A Delsarte–Yudin test of an eigenspace embedding of the local McLaughlin graph with all antipodes as a ground state of 1/r² on S²⁰

N = 324 classical particles lie on the unit sphere in ℝ²¹, and r is the chord between two. The energy E sums 1/r² over all 52326 pairs, and E₀ is its minimum. The candidate is the vertices of the local McLaughlin graph, which is distance-regular with intersection array {56, 45; 1, 24}, projected on the eigenspace −16 of its adjacency matrix and normalized, together with their negatives.

Bounds are rounded outwards (lower ones down, upper ones up). Unlike other decimals, differences from a bound (also as percentages) use its printed value.

A vertex has 56, 105 others at graph distances 1, 2. The eigenvalue equation for the inner products t_i at distance i reads 56t₁ = −16, 1 + 10t₁ + 45t₂ = −16t₁, so they are −2/7, 1/7. Their squares sum to 54/7 over all vertices, which confirms the dimension 162/(54/7) = 21. The negatives repeat each count with the opposite sign.

With t = x·y = 1 − r²/2, a pair has f(t) = 1/(2 − 2t). The zonal polynomials of S²⁰ are P₁ = t, P₂ = (21t² − 1)/20, P₃ = (23t³ − 3t)/20, P₄ = (575t⁴ − 138t² + 3)/440, P₅ = (135t⁵ − 50t³ + 3t)/88, … Decimals are calculated from unrounded values, and then rounded.
t | partners n | f | P₂ | P₃ | P₄ | P₅
−1 | 1 | 1/4 | 1 | −1 | 1 | −1
−2/7 | 56 | 7/18 | 1/28 | 11/686 | −2129/211288 | 437/739508
−1/7 | 105 | 7/16 | −1/35 | 31/1715 | 127/132055 | −611/184877
1/7 | 105 | 7/12 | −1/35 | −31/1715 | 127/132055 | 611/184877
2/7 | 56 | 7/10 | 1/28 | −11/686 | −2129/211288 | −437/739508
So E/N = ½ Σ n f = 121259/1440. The candidate's structure factors S_k = 1 + Σ n P_k are S₁ = 0, S₂ = 0, S₃ = 0, S₄ = 4050/3773, S₅ = 0, so it's a 3-design. Any configuration's S_k are sums of squares, and for h = Σ c_k P_k,
2E/N = 324c₀ − h(1) + Σ n (f − h) + Σ_(k≥1) c_k S_k.
A bound needs h ≤ f and c₁, c₂, … ≥ 0.

In an ideal 4-design, the 323 partners would have Σt = −1, Σt² = 101/7, Σt³ = −1, Σt⁴ = 163/161. Radau quadrature puts them at −1 and the roots of 1081t² + 46t − 47, that is at −1, −0.2309, 0.1883, with weights 0.37, 146.43, 176.2. Let h touch f nearby. The divided differences of f at −1, −1/4, −1/4, 1/5, 1/5 are
order 0: 1/4, 2/5, 2/5, 5/8, 5/8
order 1: 1/5, 8/25, 1/2, 25/32
order 2: 4/25, 2/5, 5/8
order 3: 1/5, 1/2
order 4: 1/4
Newton's products expand as
t + 1 = 1 + P₁
(t + 1)(t + 1/4) = 25/84 + (5/4) P₁ + (20/21) P₂
(t + 1)(t + 1/4)² = 15/112 + (255/368) P₁ + (10/7) P₂ + (20/23) P₃
(t + 1)(t + 1/4)²(t − 1/5) = 1/161 + (11/92) P₁ + (67/140) P₂ + (26/23) P₃ + (88/115) P₄
So h = 20323/38640 + (523/920) P₁ + (937/1680) P₂ + (21/46) P₃ + (22/115) P₄. The slack f − h = (1/4)(t + 1)(t + 1/4)²(t − 1/5)²/(1 − t) is nonnegative on [−1, 1). Hence E₀/N ≥ (324c₀ − h(1))/2 = (324 × 20323/38640 − 23/10)/2, and
84.055 ≤ E₀/N ≤ 84.208.

These bounds differ by 0.153, which is 15% of the 1.03 saved over random positions. Of the slack, 0.8% comes from t = −2/7, 8.7% from t = −1/7, 5.8% from t = 1/7, 17.4% from t = 2/7 and 67.3% from S₄.

Lower degrees give 80.5 (degree 1, contacts at −0.003), 82.3 (degree 2, contacts at −1, 0.042) and 84.01 (degree 3, contacts at −0.247, 0.18).